A local average in the repulsive lattice gas on the martini lattice

The infinite martini lattice has sites A, B, C and D in each cell (x,y). The bonds are A–B, A–C, A–D(0,−1), B–C, B–D(−1,0), C–D and their translates, where a bare letter means cell 0. Each site holds n = 0 or 1 particles. The Boltzmann weight has a factor (1/5)^(nᵢnⱼ) for each bond and 2^nᵢ for each site. Bound ⟨nᵢ⟩ on site C, averaged over the lattice's symmetries, in any periodic Gibbs state.

Bounds are rounded outwards (lower ones down, upper ones up), and the gaps between them come from the printed numbers.

Averaging over lattice symmetries keeps a state Gibbs. In a Gibbs state any finite set of free sites has Boltzmann probabilities given its boundary (the Dobrushin–Lanford–Ruelle equations), but the boundary's distribution is unknown. So any quantity's average lies between its least and greatest conditional mean, and terms that average to zero by symmetry may be added to it first. The tables give these conditional means, with one boundary state for each distinct row of means, and in each ⟨X⟩ is the wanted average.

Let site 0 = A be free, with the boundary 1 = B, 2 = C, 3 = D(0,−1). Take X = n₀, Y = (n₁ + n₂)/2, V = (n₀n₁ + n₀n₂)/2 and W = n₁n₂. By symmetry ⟨X⟩ = ⟨Y⟩ and ⟨V⟩ = ⟨W⟩.
boundary | odds 0:1 | X | Y | V | W | X − (5/17)(X − Y) + (1/10)(V − W) | X − (5/12)(X − Y) + (1/12)(V − W)
000 | 1:2 | 2/3 | 0 | 0 | 0 | 0.471 | 7/18
001 | 5:2 | 2/7 | 0 | 0 | 0 | 24/119 | 0.167
010 | 5:2 | 2/7 | 1/2 | 1/7 | 0 | 0.363 | 0.387
011 | 25:2 | 2/27 | 1/2 | 1/27 | 0 | 0.203 | 0.255
110 | 25:2 | 2/27 | 1 | 2/27 | 1 | 0.254 | 0.383
111 | 125:2 | 2/127 | 1 | 2/127 | 1 | 0.207 | 0.344
X − (5/17)(X − Y) + (1/10)(V − W) is least at 001, so ⟨X⟩ ≥ 24/119. X − (5/12)(X − Y) + (1/12)(V − W) is greatest at 000, so ⟨X⟩ ≤ 7/18.

Let sites 0 = D(0,−1) and 1 = A be free, with the boundary 2 = B(1,−1), 3 = C(0,−1), 4 = B, 5 = C. Take X = n₁, Y = (n₄ + n₅)/2 and V = (n₂ + n₃ + n₄ + n₅)/4. By symmetry ⟨X⟩ = ⟨Y⟩ and ⟨X⟩ = ⟨V⟩.
boundary | odds 00:01:10:11 | X | Y | V | X − (1/2)(X − Y) + (3/20)(X − V) | X − (25/58)(X − Y) + (4/31)(X − V)
0000 | 5:10:10:4 | 14/29 | 0 | 0 | 91/290 | 0.337
0001 | 25:10:50:4 | 14/89 | 1/2 | 1/4 | 0.315 | 0.293
0011 | 125:10:250:4 | 14/389 | 1 | 1/2 | 0.448 | 0.39164
0100 | 25:50:10:4 | 54/89 | 0 | 1/4 | 0.357 | 0.391
0101 | 125:50:50:4 | 54/229 | 1/2 | 1/2 | 0.328 | 0.316
0111 | 625:50:250:4 | 54/929 | 1 | 3/4 | 0.425 | 0.375
1100 | 125:250:10:4 | 254/389 | 0 | 1/2 | 0.349 | 0.391
1101 | 625:250:50:4 | 254/929 | 1/2 | 3/4 | 0.315 | 0.310
1111 | 3125:250:250:4 | 0.06999 | 1 | 1 | 0.395 | 0.351
X − (1/2)(X − Y) + (3/20)(X − V) is least at 0000, so ⟨X⟩ ≥ 91/290. X − (25/58)(X − Y) + (4/31)(X − V) is greatest at 0011, so ⟨X⟩ ≤ 0.3917.

Using every such identity gives a linear program for the boundary states' probabilities. Each row below adds one set of free sites, which replaces any that it contains. Gaps are relative to |⟨nᵢ⟩|, which is 0.333 at the last row's midpoint.
region added | unknowns | ⟨nᵢ⟩ ≥ | ⟨nᵢ⟩ ≤ | gap | time
each single site | 10 | 0.319 | 0.344 | 7.5% | 0.01 s
A, B | 10 | 0.324 | 0.339 | 4.5% | <0.01 s
D(0,−1), A | 16 | 0.326 | 0.337 | 3.3% | 0.01 s
A, B, C | 14 | 0.3267 | 0.3366 | 3.0% | 0.01 s
D(−1,0), A, B | 20 | 0.3312 | 0.3352 | 1.2% | 0.02 s
D(−1,0), A, B, C | 10 | 0.3316 | 0.3347 | 0.93% | <0.01 s
D(0,−1), A(1,−1), B(1,−1), A, B | 30 | 0.3323 | 0.3345 | 0.66% | 0.02 s
D(0,−1), A(1,−1), B(1,−1), A, B, C | 32 | 0.33318 | 0.33362 | 0.13% | 0.03 s
D(0,−1), A(1,−1), B(1,−1), C(1,−1), A, B, C | 20 | 0.33319 | 0.33362 | 0.13% | 0.02 s
A, B, C, D, A(1,0), B(1,0), A(0,1), B(0,1) | 56 | 0.33323 | 0.33362 | 0.12% | 0.1 s

In row 9, the range is [0.2529, 0.5202] from one region and its own symmetries alone, [0.3327, 0.3340] with identities between single sites and [0.3331, 0.3337] with those between pairs. With the weight (1/5)^(nᵢnⱼ) changed to w^(nᵢnⱼ), row 9 gives [0.2828, 0.2846] at w = 1/15, [0.3052, 0.3062] at w = 1/8, [0.3821, 0.3823] at w = 1/3 and [0.4460, 0.4461] at w = 1/2.